Weighted cluster bounds for the Kondo–Heisenberg model on a two-dimensional net with triangles, 8-rings and three sites per cell at n = 7/9

Spin-½ electrons move on an infinite two-dimensional lattice with sites A, B and C in each cell. Each site i also has a localized spin ½, labelled i′. Each cell's bonds, with the far end's cell offset in brackets, are of four types:
  α: A–B, B–C
  β: A–C
  γ: A–C(1,0)
  δ: B–B(1,1)
Coordination numbers are 3 for A and C, and 4 for B.

  H = Σ_bonds [−t T_ij + J′ S_i′·S_j′] + Σ_sites J_K S_i·S_i′,

with T_ij = Σ_σ (c†_iσ c_jσ + h.c.), n_i = n_i↑ + n_i↓ and S_i the spin at i. Here t = 1, J′ = 0.2 and J_K = 3. There are n = 7/9 electrons per site, or 7/3 per cell, and e is the ground-state energy per site. How well do clusters of 2 to 5 sites bound e from below?

Bounds are rounded outwards (lower ones down, upper ones up), and levels are rounded down unless marked “about”. Unless stated otherwise, gaps and percentages come from the printed numbers.

Single bonds. Sharing each site's terms equally among its bonds writes H − μ Σ n_i, with μ = −3, as a sum of two-site operators h.
  α, 2 per cell (1 = A, 2 = B): h = −T_12 + 0.2 S_1′·S_2′ + S_1·S_1′ + 0.75 S_2·S_2′ + n_1 + 0.75 n_2. With N = 0 to 4 electrons the lowest levels are −0.15, −0.5787, −0.6089, 1.1161 and 3.35.
  β, 1 per cell (1 = A, 2 = C): h = −T_12 + 0.2 S_1′·S_2′ + (S_1·S_1′ + S_2·S_2′) + (n_1 + n_2). The levels are −0.15, 0.7 − 0.1√151 ≥ −0.5289, −0.4211, 2.7 − 0.1√151 ≥ 1.4711 and 3.85.
  γ, 1 per cell (1 = A, 2 = C): the same h as β.
  δ, 1 per cell (1 = B, 2 = B): h = −T_12 + 0.2 S_1′·S_2′ + 0.75(S_1·S_1′ + S_2·S_2′) + 0.75(n_1 + n_2). The levels are −0.15, 0.5125 − 0.075√229 ≥ −0.6225, −0.7874, 2.0125 − 0.075√229 ≥ 0.8775 and 2.85.
A cell has ⟨Σ n_i⟩ = 7/3, so e ≥ [2 × (−0.6089) − 0.5289 − 0.5289 − 0.7874 − 3 × 7/3]/3 ≥ −3.3544.

Upper bounds come from trial states. Uncorrelated sites, filled at random so as to minimize just the on-site terms, have energy −1.75. A Fermi sea among frozen local spins (hardly any net spin) gives e ≤ −1.7582. Separate strips holding 9/10 of the bonds, in matrix-product states of bond dimension 120, give e ≤ −2.2823. A gap is the distance from a lower bound to −2.2823, relative to the energy −1.75 + 2.2823 = 0.5323 gained over the uncorrelated sites.

Anderson's clusters. Averaging a ground state over the lattice's symmetries keeps its energy and gives equivalent terms equal means. The equivalent sites are A ~ C. So if a cluster operator h has the same total coefficient, for each type of term, as one cell of H − μ Σ n_i, then 3e − (7/3)μ = ⟨h⟩, which is at least the lowest level λ of h over all sectors of particle number and Sᶻ. Each bound has its own best μ, and a cluster's means refer to a mixture of the lowest states of h with the right density. Several clusters (I, II, …) may share h, and then their λ add. In equal sharing, each of them counts once for every symmetric copy that it has per cell. The table gives the lower bound on e when each total is shared equally, and when the shares are optimized. Sites are named by position, so B10 is site B of cell (1,0).
row | sites | shape | bonds | largest sector | equal weights | optimized | gap | seconds
(a) | A00 B00 C00; A00 B00 C10; A00 B00 B11 | triangle; path; path | 2α 1β; 1α 1γ; 1α 1δ | 56 | −3.0945 | −2.8490 | 106% | 0.4
(b) | A00 B00 C00; A00 C00 C10; A00 B00 B11 | triangle; path; path | 2α 1β; 1β 1γ; 1α 1δ | 56 | −2.9904 | −2.8505 | 107% | 0.4
(c) | A00 B00 C00 B11; A00 B00 C00 C10 | triangle, one dangling site; triangle, one dangling site | 2α 1β 1δ; 2α 1β 1γ | 346 | −2.7550 | −2.5969 | 59% | 0.9
(d) | A00 B00 C00 C10 B11 | triangle, two dangling sites | 2α 1β 1γ 1δ | 2252 | −2.6873 | −2.5519 | 51% | 4
Optimized, (c) with 4 sites beats every equal-weight row.

Number the sites as listed, from 1. Row (c) has bonds α 12 23, β 13, δ 24 in I and α 12 23, β 13, γ 14 in II. In its certificate, at μ = −1.54, h is the sum over rows of the coefficient times the average of the operators.
operators | equal share | mean at equal shares (uncertified) | optimized coefficient, rounded
T_ij on α bonds, total −2:
  I: T_12, T_23 | 1/2 | 0.62 | −1.28
  II: T_12 | 1/4 | 0.76 | −0.63
  II: T_23 | 1/4 | 0.97 | −0.09
T_ij on β bonds, total −1:
  I: T_13 | 1/2 | 0.86 | −0.26
  II: T_13 | 1/2 | 0.66 | −0.74
S_i·S_i′ on A and C, total 6:
  I: S_1·S_1′, S_3·S_3′ | 2/5 | −0.37 | 1.62
  II: S_1·S_1′ | 1/5 | −0.30 | 3.23
  II: S_3·S_3′ | 1/5 | −0.35 | 0.46
  II: S_4·S_4′ | 1/5 | −0.46 | 0.69
S_i·S_i′ on B, total 3:
  I: S_2·S_2′ | 1/3 | −0.26 | 2.21
  I: S_4·S_4′ | 1/3 | −0.36 | 0.66
  II: S_2·S_2′ | 1/3 | −0.21 | 0.13
S_i′·S_j′ on α bonds, total 0.4:
  I: S_1′·S_2′, S_2′·S_3′ | 1/2 | −0.19 | 0.3
  II: S_1′·S_2′ | 1/4 | −0.17 | 0.05
  II: S_2′·S_3′ | 1/4 | 0.15 | 0.05
S_i′·S_j′ on β bonds, total 0.2:
  I: S_1′·S_3′ | 1/2 | 0.09 | 0.19
  II: S_1′·S_3′ | 1/2 | −0.30 | 0.01
n_i on A and C, total 3.08:
  I: n_1, n_3 | 2/5 | 0.65 | 0.86
  II: n_1 | 1/5 | 0.91 | 1.49
  II: n_3 | 1/5 | 0.63 | 0.23
  II: n_4 | 1/5 | 0.95 | 0.5
n_i on B, total 1.54:
  I: n_2 | 1/3 | 0.96 | 1.02
  I: n_4 | 1/3 | 0.97 | 0.51
  II: n_2 | 1/3 | 0.50 | 0.01
The terms that leave no choice add −T_24 + 0.2 S_2′·S_4′ on I; −T_14 + 0.2 S_1′·S_4′ on II.
With 0, 1, 2, … electrons the lowest levels are about −0.29, −1.74, −2.101, −2.099, −2.098, −1.16, −0.10, 1.33, 4.49 on I; −0.19, −1.90, −2.099, −2.100, −2.100, −1.89, −1.30, 0.03, 4.27 on II. The proved minima give e ≥ [−2.1013 − 2.1002 − 1.54 × 7/3]/3 ≥ −2.5983. A separate certificate, not shown, has less rounded coefficients, and its own minima over all particle numbers give −2.5969. Equal weights let ⟨n_4⟩ in I exceed ⟨n_2⟩ in II by 0.47, and the optimum brings both to about 0.83.

Reweighting (c) gains 0.1581, or 33% of its gap at equal weights. By the unrounded bounds of separate runs, reweighting only S_i·S_i′ with S_i′·S_j′ gives 35% of that gain, only n_i gives 18% and only T_ij gives 12%. Reweighting all but S_i·S_i′ with S_i′·S_j′ gives 21%, all but n_i gives 49% and all but T_ij gives 59%.

The gap 0.3146 of (c) splits among the terms of H by the difference of their uncertified means:
term | coefficient per site | mean in the bound | in the best trial state | part of the gap
T_ij on α bonds | −2/3 | 0.704 | 0.613 | 0.061
T_ij on β bonds | −1/3 | 0.673 | 0.587 | 0.029
T_ij on γ bonds | −1/3 | 0.818 | 0.493 | 0.108
T_ij on δ bonds | −1/3 | 1.092 | 0.277 | 0.272
S_i·S_i′ on A and C | 2 | −0.428 | −0.489 | −0.122
S_i·S_i′ on B | 1 | −0.356 | −0.428 | −0.072
S_i′·S_j′ on α bonds | 2/15 | −0.142 | −0.064 | 0.010
S_i′·S_j′ on β bonds | 1/15 | −0.120 | −0.105 | 0.001
S_i′·S_j′ on γ bonds | 1/15 | −0.106 | −0.014 | 0.006
S_i′·S_j′ on δ bonds | 1/15 | −0.300 | 0.027 | 0.022

Result: −2.5519 ≤ e ≤ −2.2823, a gap of 51%. The lower bound comes from row (d), by a separate certificate that is not shown. The best mean-field energy found, −1.7582, is too high by 0.5241 to 0.7937.